Order of two Bloch levels at Γ in a rectangular lattice with plane group p2gg

A particle in the infinite continuum has H = −∇² + V, with

V = C₁ + 0.8 C₂
C₁ = cos x cos y
C₂ = sin 2x sin y

The coordinates are the phases bᵢ·r of the cell's reciprocal basis, so ∇² = ∂x² + 1.5∂y², with energies in units of ħ²b₁²/2m. Reciprocal vectors G = (h, j) have integer entries, and |G|² = h² + 1.5j².

At Bloch vector k = (0, 0), sector A is even under (x, y) → (−x, −y), and odd under (x + π, −y + π). Sector B is even under (−x + π, y + π), and odd under (x + π, −y + π). Bound their lowest levels, E_A and E_B, and Δ = E_B − E_A.

Bounds are rounded outwards (lower ones down, upper ones up). Percentages, and bounds on Δ for this V, come from the printed numbers.

Term by term V ≥ −(1×1 + 0.8×1) = −1.8, and subdividing the cell proves V ≥ v = −1.12.

Sector A has symmetrized waves of kinetic energy 1, 1.5, 2.5, …, of which seven are needed.

function | kinetic energy t | mean square
f₁ = cos x | 1 | 1/2
f₂ = cos y | 1.5 | 1/2
f₃ = sin x sin y | 2.5 | 1/4
f₄ = cos 2x cos y | 5.5 | 1/4
f₅ = cos x cos 2y | 7 | 1/4
f₆ = sin 2x sin 2y | 10 | 1/4
f₇ = sin 3x sin y | 10.5 | 1/4

C₁f₁ = (1/2) f₂ + (1/2) f₄
C₂f₁ = (1/2) f₃ + (1/2) f₇
Vf₁ = 0.5 f₂ + 0.4 f₃ + 0.5 f₄ + 0.4 f₇
C₁f₂ = (1/2) f₁ + (1/2) f₅
C₂f₂ = (1/2) f₆
Vf₂ = 0.5 f₁ + 0.5 f₅ + 0.4 f₆

So f₁ has energy θ = 1, and squared couplings (after normalization) w₂ = 0.5² = 0.25, w₃ = 0.4²/2 = 0.08, w₄ = 0.5²/2 = 0.125 and w₇ = 0.4²/2 = 0.08. Orthogonal to f₁ and f₂, H ≥ t + v ≥ 2.5 − 1.12 = 1.38. So E = 0.577 is a lower bound if the Schur complement of H − E on f₁ and f₂ is nonnegative. Each other function lowers that by at most the product of its couplings over t + v − E, which leaves 1/2 × [[a, b], [b, c]], with
a = 0.423 − 0.08/0.803 − 0.125/3.803 − 0.08/8.803 ≥ 0.2814
c = 0.923 − 0.125/5.303 − 0.08/8.303 ≥ 0.8897
b = 0.5
As a > 0 and ac ≥ b², E_A ≥ 0.577. From above, f₁ + u f₂ has energy (1 + u + 1.5 u²)/(1 + u²), and u = −0.62 gives E_A ≤ 0.691.

Sector B starts at t = 1, 2.5, 5.5, …, of which nine are needed.

function | t | mean square
g₁ = sin x | 1 | 1/2
g₂ = cos x sin y | 2.5 | 1/4
g₃ = sin 2x cos y | 5.5 | 1/4
g₄ = sin 2y | 6 | 1/2
g₅ = sin x cos 2y | 7 | 1/4
g₆ = sin 3x | 9 | 1/2
g₇ = cos 2x sin 2y | 10 | 1/4
g₈ = cos 3x sin y | 10.5 | 1/4
g₉ = sin 3x cos 2y | 15 | 1/4

C₁g₁ = (1/2) g₃
C₂g₁ = (1/2) g₂ − (1/2) g₈
Vg₁ = 0.4 g₂ + 0.5 g₃ − 0.4 g₈
C₁g₂ = (1/4) g₄ + (1/4) g₇
C₂g₂ = (1/4) g₁ − (1/4) g₅ + (1/4) g₆ − (1/4) g₉
Vg₂ = 0.2 g₁ + 0.25 g₄ − 0.2 g₅ + 0.2 g₆ + 0.25 g₇ − 0.2 g₉

Here θ = 1, and w₂ = 0.4²/2 = 0.08, w₃ = 0.5²/2 = 0.125 and w₈ = 0.4²/2 = 0.08. Keeping g₁ and g₂, with E = 0.902 below 5.5 − 1.12:
a = 0.098 − 0.125/3.478 − 0.08/8.478 ≥ 0.0526
c = 0.799 − 0.0625/3.978 − 0.02/4.978 − 0.04/6.978 − 0.03125/7.978 − 0.02/12.978 ≥ 0.768
b = 0.2
As a > 0 and ac ≥ b², E_B ≥ 0.902. From above, g₁ + u g₂ has energy (1 + 0.4 u + 1.25 u²)/(1 + 0.5 u²), and u = −0.26 gives E_B ≤ 0.949.

So far 0.211 ≤ Δ ≤ 0.372, which already puts A lower. Now let P project on a sector's n functions of least kinetic energy, listed above or not. Ritz's upper bound ignores the rest. Schur's lower bound keeps the couplings to them, but lowers V to −1.12 among them. Aronszajn's lowers W = V + 1.12 ≥ 0 to WP(PWP)⁻¹PW, and also bounds the second level, which Temple's inequality needs.

sector | n | Ritz (upper) | Schur | Aronszajn | Temple | (upper − best lower)/splitting | time
A | 1 | 1.00 | 0.07 | 0.25 | −7.11 | 263% | 3 ms
A | 3 | 0.660 | 0.619 | 0.622 | 0.468 | 13% | 2 ms
A | 7 | 0.6328 | 0.6260 | 0.6261 | 0.5791 | 2.4% | 3 ms
A | 17 | 0.6267577 | 0.6267560 | 0.6267560 | 0.6267173 | 0.00060% | 2 ms
B | 1 | 1.00 | 0.81 | 0.83 | 0.49 | 60% | 2 ms
B | 3 | 0.922 | 0.909 | 0.910 | 0.862 | 4.2% | 2 ms
B | 7 | 0.9196 | 0.9104 | 0.9106 | 0.8702 | 3.2% | 2 ms
B | 17 | 0.9115254 | 0.9115236 | 0.9115237 | 0.9114958 | 0.00060% | 3 ms

Hence 0.2847660 ≤ Δ ≤ 0.2847694, and A is lower. Among all the levels at this k (uncertified), E_A is band 2 and E_B is band 3.

First-order perturbation theory gives Δ = 0, missing the splitting. Second order gives 1 − 0.25/0.5 − 0.08/1.5 − 0.125/4.5 − 0.08/9.5 ≈ 0.41047 for A, which is provably too low, by about 76% of |Δ|. For B it gives 1 − 0.08/1.5 − 0.125/4.5 − 0.08/9.5 ≈ 0.91047, which is provably too low, by about 0.37% of |Δ|.

By Hellmann–Feynman, ⟨C⟩ is a level's slope in that term's amplitude. Every term has mean 0 in f₁ and g₁. The means in the converged states are uncertified, and the last column is proved.

term | mean in state A | in state B | Δ without the term
C₁ | −0.48 | −0.06 | [−0.000001, 0.000001]
C₂ | −0.10 | −0.15 | [0.306, 0.307]